Order of two Bloch levels at Γ in a hexagonal lattice with space group P31m

A particle in the infinite continuum has H = −∇² + V, with

V = −0.05 C₁ + 0.1 C₂ + 0.05 C₃
C₁ = cos x + cos y + cos(x − y)
C₂ = sin z
C₃ = cos(2x − y − z) + cos(x − 2y + z) + cos(x + y + z)

The coordinates are the phases bᵢ·r of the cell's reciprocal basis, so ∇² = ∂x² + ∂x∂y + ∂y² + 1.5∂z², with energies in units of ħ²b₁²/2m. Reciprocal vectors G = (h, j, l) have integer entries, and |G|² = h² + hj + j² + 1.5l².

At Bloch vector k = (0, 0, 0), sector A is odd under (x, y, z) → (−x, −x + y, z) and (y, x, z). Sector B is even under (−x, −x + y, z) and (y, x, z). Bound their lowest levels, E_A and E_B, and Δ = E_B − E_A.

Bounds are rounded outwards (lower ones down, upper ones up). Percentages, and bounds on Δ for this V, come from the printed numbers.

Term by term V ≥ −(0.05×3 + 0.1×1 + 0.05×3) = −0.4, and subdividing the cell proves V ≥ v = −0.331.

Sector A has symmetrized waves of kinetic energy 1, 2.5, 2.5, …, of which twelve are needed.

function | kinetic energy t | mean square
f₁ = sin x − sin y − sin(x − y) | 1 | 3/2
f₂ = [sin x − sin y − sin(x − y)] sin z | 2.5 | 3/4
f₃ = [sin x − sin y − sin(x − y)] cos z | 2.5 | 3/4
f₄ = sin 2x − sin 2y − sin(2x − 2y) | 4 | 3/2
f₅ = [sin 2x − sin 2y − sin(2x − 2y)] sin z | 5.5 | 3/4
f₆ = [sin 2x − sin 2y − sin(2x − 2y)] cos z | 5.5 | 3/4
f₇ = cos(3x − 2y) − cos(3x − y) − cos(2x − 3y) + cos(2x + y) + cos(x − 3y) − cos(x + 2y) | 7 | 3
f₈ = [sin x − sin y − sin(x − y)] sin 2z | 7 | 3/4
f₉ = [sin x − sin y − sin(x − y)] cos 2z | 7 | 3/4
f₁₀ = sin(3x − 2y − z) − sin(3x − y − z) + sin(2x − 3y + z) − sin(2x + y + z) − sin(x − 3y + z) + sin(x + 2y + z) | 8.5 | 3
f₁₁ = [sin 2x − sin 2y − sin(2x − 2y)] sin 2z | 10 | 3/4
f₁₂ = cos(3x − 2y − 2z) − cos(3x − y − 2z) − cos(2x − 3y + 2z) + cos(2x + y + 2z) + cos(x − 3y + 2z) − cos(x + 2y + 2z) | 13 | 3

C₁f₁ = −f₁ + (1/2) f₄
C₂f₁ = f₂
C₃f₁ = f₃ − f₆ − (1/2) f₁₀
Vf₁ = 0.05 f₁ + 0.1 f₂ + 0.05 f₃ − 0.025 f₄ − 0.05 f₆ − 0.025 f₁₀
C₁f₂ = −f₂ + (1/2) f₅
C₂f₂ = (1/2) f₁ − (1/2) f₉
C₃f₂ = (1/4) f₇ + (1/2) f₈ − (1/2) f₁₁ − (1/4) f₁₂
Vf₂ = 0.05 f₁ + 0.05 f₂ − 0.025 f₅ + 0.0125 f₇ + 0.025 f₈ − 0.05 f₉ − 0.025 f₁₁ − 0.0125 f₁₂

So f₁ has energy θ = 1 + 0.05 = 1.05, and squared couplings (after normalization) w₂ = 0.1²/2 = 0.005, w₃ = 0.05²/2 = 0.00125, w₄ = 0.025² = 0.000625, w₆ = 0.05²/2 = 0.00125 and w₁₀ = 0.025²×2 = 0.00125. Orthogonal to f₁ and f₂, H ≥ t + v ≥ 2.5 − 0.331 = 2.169. So E = 1.0448 is a lower bound if the Schur complement of H − E on f₁ and f₂ is nonnegative. Each other function lowers that by at most the product of its couplings over t + v − E, which leaves 3/2 × [[a, b], [b, c]], with
a = 0.0052 − 0.00125/1.1242 − 0.000625/2.6242 − 0.00125/4.1242 − 0.00125/7.1242 ≥ 0.00337
c = 0.7526 − 0.0003125/4.1242 − 0.001875/5.6242 − 0.0003125/8.6242 − 0.0003125/11.6242 ≥ 0.75212
b = 0.05
As a > 0 and ac ≥ b², E_A ≥ 1.0448. From above, f₁ + u f₂ has energy (1.05 + 0.1 u + 1.275 u²)/(1 + 0.5 u²), and u = −0.067 gives E_A ≤ 1.0467.

Sector B starts at t = 0, 1, 1.5, …, of which ten are needed.

function | t | mean square
g₁ = 1 | 0 | 1
g₂ = cos x + cos y + cos(x − y) | 1 | 3/2
g₃ = sin z | 1.5 | 1/2
g₄ = [cos x + cos y + cos(x − y)] cos z | 2.5 | 3/4
g₅ = [cos x + cos y + cos(x − y)] sin z | 2.5 | 3/4
g₆ = cos(2x − y) + cos(x − 2y) + cos(x + y) | 3 | 3/2
g₇ = cos 2x + cos 2y + cos(2x − 2y) | 4 | 3/2
g₈ = cos(2x − y − z) + cos(x − 2y + z) + cos(x + y + z) | 4.5 | 3/2
g₉ = [cos 2x + cos 2y + cos(2x − 2y)] cos z | 5.5 | 3/4
g₁₀ = cos(3x − 2y − z) + cos(3x − y − z) + cos(2x − 3y + z) + cos(2x + y + z) + cos(x − 3y + z) + cos(x + 2y + z) | 8.5 | 3

C₁g₁ = g₂
C₂g₁ = g₃
C₃g₁ = g₈
Vg₁ = −0.05 g₂ + 0.1 g₃ + 0.05 g₈
C₁g₂ = (3/2) g₁ + g₂ + g₆ + (1/2) g₇
C₂g₂ = g₅
C₃g₂ = g₄ + g₉ + (1/2) g₁₀
Vg₂ = −0.075 g₁ − 0.05 g₂ + 0.05 g₄ + 0.1 g₅ − 0.05 g₆ − 0.025 g₇ + 0.05 g₉ + 0.025 g₁₀

Here θ = 0, and w₂ = 0.05²×(3/2) = 0.00375, w₃ = 0.1²/2 = 0.005 and w₈ = 0.05²×(3/2) = 0.00375. Keeping g₁ and g₂, with E = −0.0091 below 1.5 − 0.331:
a = 0.0091 − 0.005/1.1781 − 0.00375/4.1781 ≥ 0.00395
c = 1.43865 − 0.009375/2.1781 − 0.00375/2.6781 − 0.0009375/3.6781 − 0.001875/5.1781 − 0.001875/8.1781 ≥ 1.43209
b = −0.075
As a > 0 and ac ≥ b², E_B ≥ −0.0091. From above, g₁ + u g₂ has energy (−0.15 u + 1.425 u²)/(1 + 1.5 u²), and u = 0.052 gives E_B ≤ −0.0039.

So far −1.0558 ≤ Δ ≤ −1.0487, which already puts B lower. Now let P project on a sector's n functions of least kinetic energy, listed above or not. Ritz's upper bound ignores the rest. Schur's lower bound keeps the couplings to them, but lowers V to −0.331 among them. Aronszajn's lowers W = V + 0.331 ≥ 0 to WP(PWP)⁻¹PW, and also bounds the second level, which Temple's inequality needs.

sector | n | Ritz (upper) | Schur | Aronszajn | Temple | (upper − best lower)/splitting | time
A | 1 | 1.0500 | 1.0437 | 1.0438 | 1.0416 | 0.59% | 6 ms
A | 3 | 1.04585 | 1.04515 | 1.04515 | 1.04381 | 0.066% | 3 ms
A | 10 | 1.04538 | 1.04520 | 1.04520 | 1.04455 | 0.017% | 5 ms
A | 25 | 1.04520901 | 1.04520898 | 1.04520898 | 1.04520884 | 2.8×10⁻⁶% | 7 ms
B | 1 | 0.000 | −0.011 | −0.011 | −0.019 | 1.0% | 5 ms
B | 4 | −0.00723 | −0.00817 | −0.00816 | −0.01125 | 0.088% | 5 ms
B | 9 | −0.00726 | −0.00817 | −0.00816 | −0.01120 | 0.085% | 5 ms
B | 21 | −0.0080956 | −0.0080976 | −0.0080975 | −0.0081124 | 0.00018% | 7 ms

Hence −1.05330651 ≤ Δ ≤ −1.05330458, and B is lower. Among all the levels at this k (uncertified), E_A is band 7 and E_B is band 1.

First-order perturbation theory gives Δ = −1.05. Second order gives 1.05 − 0.00625/1.5 − 0.000625/3 − 0.00125/4.5 − 0.00125/7.5 ≈ 1.045181 for A, which is provably too low, by about 0.0027% of |Δ|. For B it gives 0 − 0.00375/1 − 0.005/1.5 − 0.00375/4.5 ≈ −0.007917, which is provably too high, by about 0.017% of |Δ|.

With λV in place of V, the two unrounded second-order sums predict Δ ≈ −1 − 0.05 λ − 0.003097 λ².

λ | predicted | certified Δ
−1 | −0.953 | [−0.953, −0.952]
0.25 | −1.01 | [−1.02, −1.01]
0.5 | −1.03 | [−1.03, −1.02]
1 | −1.05 | [−1.06, −1.05]
2 | −1.11 | [−1.12, −1.11]
4 | −1.25 | [−1.27, −1.26]